Local energies for hard-core bosons on a graph of eight sites and twelve bonds

The bonds ⟨ij⟩ are 1–2, 2–3, 2–4, 2–5, 2–6, 3–6, 3–7, 4–5, 4–7, 5–7, 6–7, 7–8. N bosons, at most one to a site, have H = Σ [V nᵢnⱼ − t(bᵢ†bⱼ + bⱼ†bᵢ)]. Enclose the lowest eigenvalue E₀ for
  (a) N = 2; t = 2 on 3–6, 4–5 and 3 elsewhere; V = −1 on 3–6, 4–5 and −4 elsewhere
  (b) N = 2; t = 1 on 1–2, 7–8 and 3 elsewhere; V = 2 on 3–6, 4–5 and −2 elsewhere
  (c) N = 2; t = 1 on 1–2, 3–6, 4–5, 7–8 and 2 elsewhere; V = 6 on 1–2, 7–8, −2 on 3–6, 4–5 and 1 elsewhere

Bounds are rounded outwards (lower ones down, upper ones up). Percentages come from the rounded numbers as printed.

(a) No off-diagonal element is positive, so by Perron–Frobenius some ground state is nonnegative and has every symmetry. Up to the site permutations (3 4 6 5), (3 6) and (1 8)(2 7), the amplitudes (with their weights) are ψ₁ on 11000000 (2), ψ₂ on 10100000 (8), ψ₃ on 10000010 (2), ψ₄ on 10000001 (1), ψ₅ on 01100000 (8), ψ₆ on 01000010 (1), ψ₇ on 00110000 (4), ψ₈ on 00100100 (2). The weight w counts the configurations that share an amplitude. H is symmetric for the squared norm Σ wψ², and ⟨H⟩ = Σ wψ(Hψ)/Σ wψ². On the amplitudes, H acts as
  (Hψ)₁ = −4ψ₁ − 12ψ₂
  (Hψ)₂ = −3ψ₁ − 2ψ₂ − 3ψ₃ − 3ψ₅
  (Hψ)₃ = −12ψ₂ − 3ψ₄ − 3ψ₆
  (Hψ)₄ = −6ψ₃
  (Hψ)₅ = −3ψ₂ − 6ψ₅ − 3ψ₆ − 6ψ₇ − 3ψ₈
  (Hψ)₆ = −6ψ₃ − 24ψ₅
  (Hψ)₇ = −12ψ₅ − 4ψ₇
  (Hψ)₈ = −12ψ₅ − ψ₈
The row sums are −16, −11, −18, −6, −21, −30, −16, −13, so E₀ ≥ −30 (Gershgorin).

For any positive ψ, the lowest level is a weighted average of the entry-by-entry ratios Hψ/ψ, as the overlap of ψ with that nonnegative ground state shows. So the least ratio is a lower bound (Barta), while ⟨H⟩ is an upper bound. ψ = (1, 1, 2, 1, 3, 5, 3, 2) gives Hψ = (−16, −20, −30, −12, −60, −84, −48, −38), with ratios −16, −20, −15, −12, −20, −16.8, −16, −19. The least gives E₀ ≥ −20, and ⟨H⟩ = (−32 − 160 − 120 − 12 − 1440 − 420 − 576 − 152)/(2 + 8 + 8 + 1 + 72 + 25 + 36 + 8) = −91/5 = −18.2.

ψ = (5, 5, 7, 3, 13, 19, 11, 9) gives Hψ = (−80, −85, −126, −42, −243, −354, −200, −165), with ratios of about −16, −17, −18, −14, −18.69, −18.63, −18.18, −18.33. The least gives E₀ ≥ −243/13 ≥ −18.6924, and ⟨H⟩ = (−800 − 3400 − 1764 − 126 − 25272 − 6726 − 8800 − 2970)/(50 + 200 + 98 + 9 + 1352 + 361 + 484 + 162) = −257/14 ≤ −18.3571.

Hence −18.6924 ≤ E₀ ≤ −18.3571, a gap of 2.3% of the trial energy's depth below the best unsymmetrized configuration (at −4). Numerically (uncertified) E₀ ≈ −18.3961, so the lower bound has 88% of the slack.

(b) Now
  (Hψ)₁ = −2ψ₁ − 12ψ₂
  (Hψ)₂ = −3ψ₁ − 3ψ₂ − 3ψ₃ − ψ₅
  (Hψ)₃ = −12ψ₂ − ψ₄ − ψ₆
  (Hψ)₄ = −2ψ₃
  (Hψ)₅ = −ψ₂ − 5ψ₅ − 3ψ₆ − 6ψ₇ − 3ψ₈
  (Hψ)₆ = −2ψ₃ − 24ψ₅
  (Hψ)₇ = −12ψ₅ − 6ψ₇
  (Hψ)₈ = −12ψ₅ + 2ψ₈
The row sums are −14, −10, −14, −2, −18, −26, −18, −10, so E₀ ≥ −26.

ψ = (1, 1, 2, 1, 4, 6, 4, 3) gives Hψ = (−14, −16, −19, −4, −72, −100, −72, −42), with ratios of about −14, −16, −9.5, −4, −18, −16.67, −18, −14. The least gives E₀ ≥ −18, and ⟨H⟩ = (−28 − 128 − 76 − 4 − 2304 − 600 − 1152 − 252)/(2 + 8 + 8 + 1 + 128 + 36 + 64 + 18) = −4544/265 ≤ −17.1471.

ψ = (2, 2, 3, 1, 13, 18, 14, 8) gives Hψ = (−28, −34, −43, −6, −229, −318, −240, −140), with ratios of about −14, −17, −14.33, −6, −17.62, −17.67, −17.14, −17.5. The least gives E₀ ≥ −53/3 ≥ −17.6667, and ⟨H⟩ = (−112 − 544 − 258 − 6 − 23816 − 5724 − 13440 − 2240)/(8 + 32 + 18 + 1 + 1352 + 324 + 784 + 128) ≤ −17.4310.

Hence −17.6667 ≤ E₀ ≤ −17.4310, a gap of 1.5% of the trial energy's depth below the best unsymmetrized configuration (at −2). Numerically E₀ ≈ −17.4478, so the lower bound has 93% of the slack.

(c) Now
  (Hψ)₁ = 6ψ₁ − 8ψ₂
  (Hψ)₂ = −2ψ₁ − ψ₂ − 2ψ₃ − ψ₅
  (Hψ)₃ = −8ψ₂ − ψ₄ − ψ₆
  (Hψ)₄ = −2ψ₃
  (Hψ)₅ = −ψ₂ − 2ψ₆ − 4ψ₇ − 2ψ₈
  (Hψ)₆ = −2ψ₃ − 16ψ₅
  (Hψ)₇ = −8ψ₅ − 2ψ₇
  (Hψ)₈ = −8ψ₅ − 2ψ₈
The row sums are −2, −6, −10, −2, −9, −18, −10, −10, so E₀ ≥ −18.

ψ = (1, 1, 2, 1, 3, 6, 3, 3) gives Hψ = (−2, −10, −15, −4, −31, −52, −30, −30), with ratios of about −2, −10, −7.5, −4, −10.33, −8.67, −10, −10. The least gives E₀ ≥ −31/3 ≥ −10.3334, and ⟨H⟩ = (−4 − 80 − 60 − 4 − 744 − 312 − 360 − 180)/(2 + 8 + 8 + 1 + 72 + 36 + 36 + 18) = −1744/181 ≤ −9.6353.

ψ = (1, 2, 3, 1, 4, 7, 4, 4) gives Hψ = (−10, −14, −24, −6, −40, −70, −40, −40), with ratios −10, −7, −8, −6, −10, −10, −10, −10. The least gives E₀ ≥ −10, and ⟨H⟩ = (−20 − 224 − 144 − 6 − 1280 − 490 − 640 − 320)/(2 + 32 + 18 + 1 + 128 + 49 + 64 + 32) = −1562/163 ≤ −9.5828.

Hence −10 ≤ E₀ ≤ −9.6353, a gap of 4.8% of the trial energy's depth below the best unsymmetrized configuration (at −2). Numerically E₀ ≈ −9.7949, so the lower bound has 56% of the slack.